Proving the ground-state spin of an eight-site piece of the square lattice as the repulsion varies

The sites, with one orbital each, lie on a square grid:

 1   2   3
     4   5   6   7
             8

The eight nearest-neighbour bonds are 1–2–3, 4–5–6–7, 2–4, 3–5 and 6–8. The Hamiltonian is H = −t Σ hᵢⱼ + U Σ nᵢ↑nᵢ↓, where hᵢⱼ = Σσ (c†ᵢσ cⱼσ + h.c.) hops along a bond. Here t = 1, so energies are in units of t.

E(S) is the finite model's lowest energy with seven electrons and total spin S. Which spin is lowest at each point of 2 ≤ U ≤ 6?

Lower bounds are rounded down, intervals where the spin is proved are rounded inwards, and those that contain a crossing outwards. Percentages come from the printed intervals.

The one-electron levels are ±2.307, ±1.536, ±0.565 and 0 (twice), so seven free electrons leave an open shell, with one in the two orbitals at 0. Values on a grid prove nothing in between, but each E is a minimum of functions linear in U, and so is concave. It therefore lies above the chord through any two lower bounds, between their points, and below the straight line ⟨H(U)⟩ of any one trial state, whose slope is that state's number of doubly occupied sites. The lower bounds below come from verified Cholesky factorizations (the numbers of multiplets are 2352 for S = 1/2 and 1344 for S = 3/2; 23 s in all), and the lines from the lowest state at each point, rounded upwards.

U | E(1/2) ≥ | line above E(1/2) | E(3/2) ≥ | line above E(3/2) | other spins ≥
2 | −6.4238 | −8.2421 + 0.9093U | −6.2990 | −7.8415 + 0.7713U | −4.9170
3 | −5.6348 | −7.6703 + 0.6786U | −5.6162 | −7.4168 + 0.6003U | −4.4593
3.25 | −5.4713 | −7.5189 + 0.6301U | −5.4708 | −7.3008 + 0.5631U | −4.3610
3.3 | −5.4400 | −7.4885 + 0.6209U | −5.4429 | −7.2773 + 0.556U | −4.3421
3.5 | −5.3194 | −7.3676 + 0.5853U | −5.3345 | −7.1831 + 0.5282U | −4.2687
4 | −5.0472 | −7.0703 + 0.5058U | −5.0866 | −6.9462 + 0.465U | −4.1009
5 | −4.6067 | −6.5186 + 0.3825U | −4.6754 | −6.4863 + 0.3622U | −3.8240
6 | −4.2744 | −6.0006 + 0.2878U | −4.3535 | −6.0665 + 0.2856U | −3.6099

The lines above E(3/2) from U = 5 and 6 meet at U ≈ 5.4804, at a height of −4.5013. The nearest rival chord, under E(1/2), is at −4.4471 there and clears both ends too, so S = 3/2 on that whole interval. Between U = 3 and 3.25, the chord under E(3/2) minus the line −7.6703 + 0.6786U above E(1/2) goes from 0.0183 to −0.00595, which gives S = 1/2 from 3 up to 3.188. The points were chosen one at a time, each near the middle of a long stretch that was still open. Using every interval's chords and the lines from its two ends, they decide this much:

point added | proved | share of the range left open
2 and 6 | S = 1/2 on (2, 2.29); S = 3/2 on (5.69, 6) | 85%
4 | S = 1/2 on (2, 2.41); S = 3/2 on (3.83, 4.49) and (5.23, 6) | 54%
3 | S = 1/2 on (2, 3.12); S = 3/2 on (3.69, 4.49) and (5.23, 6) | 33%
5 | S = 1/2 on (2, 3.12); S = 3/2 on (3.69, 6) | 14%
3.5 | S = 1/2 on (2, 3.15); S = 3/2 on (3.36, 6) | 5.3%
3.3 | S = 1/2 on (2, 3.22); S = 3/2 on (3.28, 6) | 1.5%
3.25 | S = 1/2 on (2, 3.2538); S = 3/2 on (3.2592, 6) | 0.14%

The doublet and the quartet cross somewhere in 3.2538 ≤ U ≤ 3.2592. At U = 3.25 their lines' slopes are 0.6301 and 0.5631, so raising U favours the quartet.